Ground-state conditions on ⟨Z⟩ for the spin-1/2 anisotropic XY model in a field on the Shastry–Sutherland lattice with centred triangles, J = (1, 1, 1, 1), η = 0.5, h = 1.5

Spins 1/2 with Pauli matrices X, Y, Z sit on the infinite Shastry–Sutherland lattice with centred triangles. Its 2D cell has eight sites (A1 to A4, B1 to B4), and A2(0,−1) is A2 shifted by (0,−1) cells. Each cell's 22 bonds form four symmetry classes:
class 1, J₁ = 1: A1–A2, A1–A2(0,−1), A1–A3, A1–A3(1,0), A2–A4, A2–A4(1,0), A3–A4, A3–A4(0,−1) (making a connected net)
class 2, J₂ = 1: A1–A4, A2–A3(1,1) (making dimers)
class 3, J₃ = 1: A1–B3, A2–B1, A3–B2, A4–B4 (spokes, making dimers)
class 4, J₄ = 1: A1–B1, A1–B2, A2–B3(0,1), A2–B4(1,0), A3–B3(−1,0), A3–B4(0,−1), A4–B1, A4–B2 (spokes, making squares)
H = Σ J (XᵢXⱼ + η YᵢYⱼ) − h Σ Zᵢ counts each bond once, with η = 0.5 and h = 1.5. Bound m(B), the mean of ⟨Z⟩ over the B sites, from both sides, for every periodic state that has the least energy per site, e.

Bounds and ranges are rounded outwards (lower ends down, upper ends up). Widths and percentages come from the printed numbers.

Let x₁, x₂, x₃, x₄ be the means of ⟨XX⟩ over each class, y₁, y₂, y₃, y₄ those of ⟨YY⟩ over each class and m(A), m(B) those of ⟨Z⟩ over each letter's sites. Then e = x₁ + 0.25 x₂ + 0.5 x₃ + x₄ + 0.5 y₁ + 0.125 y₂ + 0.25 y₃ + 0.5 y₄ − 0.75 m(A) − 0.75 m(B). A ground state is stationary, ⟨[H, O]⟩ = 0 for any local O. It is also stable, ⟨P†[H, P]⟩ ≥ 0, as no local operator P can lower its energy (Bratteli–Kishimoto–Robinson). Both conditions are linear in the state, so they survive averaging over symmetries.

Call B1 site 0 and its neighbours A2, A1, A4 sites 1 to 3. Then
  [H, X₀]/2i = −1.5 Y₀ − 0.5 Z₀Y₁ − 0.5 Z₀Y₂ − 0.5 Z₀Y₃
  [H, Y₀]/2i = 1.5 X₀ + Z₀X₁ + Z₀X₂ + Z₀X₃
For P = aX₀ + ibY₀, stability reads a²(1.5 m(B) − 0.5 y₃ − y₄) + 2ab(−1.5) + b²(1.5 m(B) − x₃ − 2x₄) ≥ 0 for all real a and b. In particular a = ±b gives 3m(B) − 0.5 y₃ − y₄ − x₃ − 2x₄ − 3 ≥ 0 and 3m(B) − 0.5 y₃ − y₄ − x₃ − 2x₄ + 3 ≥ 0.
Stationarity of Y₀X₁, with equivalent strings merged and A1(0,1) as site 4, A3(1,1) as site 6 and B3(0,1) as site 7, is
  m(B) − 0.5 m(A) + 1.5 x₃ − 1.5 y₃ − ⟨Y₀Z₁Y₂⟩ − ⟨Y₀Z₁Y₄⟩ − 0.5 ⟨Y₀Z₁Y₆⟩ − ⟨Y₀Z₁Y₇⟩ + 2⟨Z₀X₁X₂⟩ = 0.

Any state bounds e from above. These repeat a unit along the given cell vectors, perhaps with commuting or disjoint gates on top, so that interval arithmetic can evaluate them on the infinite lattice.
optimized unit | repeated by | e ≤
eight unentangled spins | (1,0) (0,1) | −1.8092
eight spins with 22 commuting gates exp(−iθSᶻSᶻ), one a bond, in local axes | (1,0) (0,1) | −1.8222
one 16-site cluster | (1,1) (1,−1) | −1.8189
one 16-site cluster joined by three 4-site and one 3-site gate | (1,0) (0,2) | −1.8235

The matrix ⟨P†Q⟩ over any list of operators is positive semidefinite in every state. A ground state averaged over symmetries keeps its energy, so entries can be equated under translations and 8 point operations, and many vanish or coincide by spin symmetries and time reversal. Optimizing over the remaining entries, or moments, is a semidefinite program, whose dual certificate is verified in interval arithmetic. Lists are centred on A1 and B1, with 1 included, and reach is the sum of an operator's sites' distances from the centre, in bonds. This positivity uses X, Y, Z to reach 1 (27+12); H's own bond strings to reach 2 (34+12); other Pauli strings on bonds to reach 2 (119+42). Stability uses X, Y, Z to reach 1 (27+12); bond strings to reach 1 (72+27). The equations come from those short products O of two listed operators whose commutator needs no new moment. Each row minimizes and maximizes m(B), and also e where no trial energy is assumed.
row | constraints | moments | equations | m(B) | width, of the possible 2 | e | seconds for m(B)
1 | positivity, and e at most the unentangled state's | 919 | 0 | 0.654 to 0.959 | 15% | ≥ −1.8414 | 1
2 | positivity, and e at most the best trial state's | 919 | 0 | 0.707 to 0.936 | 11% | ≥ −1.8414 | 1
3 | positivity and stationarity, with no trial state | 919 | 22 | −0.987 to 0.989 | 99% | −1.8395 to 3.0393 | 0.9
4 | row 3, and stability for P on one site | 919 | 22 | 0.554 to 0.988 | 22% | −1.8395 to −1.5000 | 1
5 | row 3, and stability for sums of one-site operators | 1005 | 38 | 0.574 to 0.983 | 20% | −1.8395 to −1.5054 | 1
6 | row 5, with bond strings in those sums | 1448 | 98 | 0.608 to 0.979 | 19% | −1.8395 to −1.5376 | 5
7 | row 6 without stationarity | 1448 | 0 | 0.595 to 0.988 | 20% | −1.8412 to −1.5287 | 4
8 | row 6, and e at most the best trial state's | 1448 | 98 | 0.791 to 0.891 | 5.0% | ≥ −1.8395 | 4
9 | row 8 with longer lists | 3439 | 104 | 0.807 to 0.875 | 3.4% | ≥ −1.8326 | 43

Row 9 takes X, Y, Z to reach 2 (84+51); H's own bond strings to reach 4 (128+72) for positivity. The trial energy alone (row 2) leaves a window of 0.229, stability and stationarity alone (row 6) leave 0.371, and together (row 8) they leave 0.1. With no wavefunction at all, the conditions prove e ≤ −1.5376, which is weaker than even the unentangled state.

The rows' certificates aren't printed. Row 9 gives the best lower bound on e, and a trial state the best upper one. So −1.8326 ≤ e ≤ −1.8235, which is 0.0143 to 0.0234 below the unentangled state's −1.8092. Diagonalizing 16 sites with periods (1,1) (1,−1) gives an uncertified −1.8254.
The result is 0.807 ≤ m(B) ≤ 0.875, from row 9. The unentangled state has 0.856, and the best trial state has 0.844. Row 8 also bounds other symmetry-averaged means:
mean | proved range
x₁ | −0.864 to −0.705
x₂ | 0.633 to 0.873
x₃ | 0.335 to 0.515
XX on A1–B4(1,−1) (2 steps apart) | 0.328 to 0.542
XX on A1–B1(0,−1) (2 steps apart) | −0.548 to −0.260

At other fields, row 6 needs no trial state to give:
h | m(B) | e | width of e's range, relative to its lower end
0.5 | −0.464 to 0.945 | −1.4086 to −0.6984 | 50%
1 | 0.100 to 0.969 | −1.5817 to −1.0567 | 33%
2 | 0.872 to 0.985 | −2.1710 to −2.0421 | 5.9%
2.5 | 0.965 to 0.991 | −2.5742 to −2.5441 | 1.2%
3.5 | 0.993 to 0.996 | −3.5413 to −3.5353 | 0.17%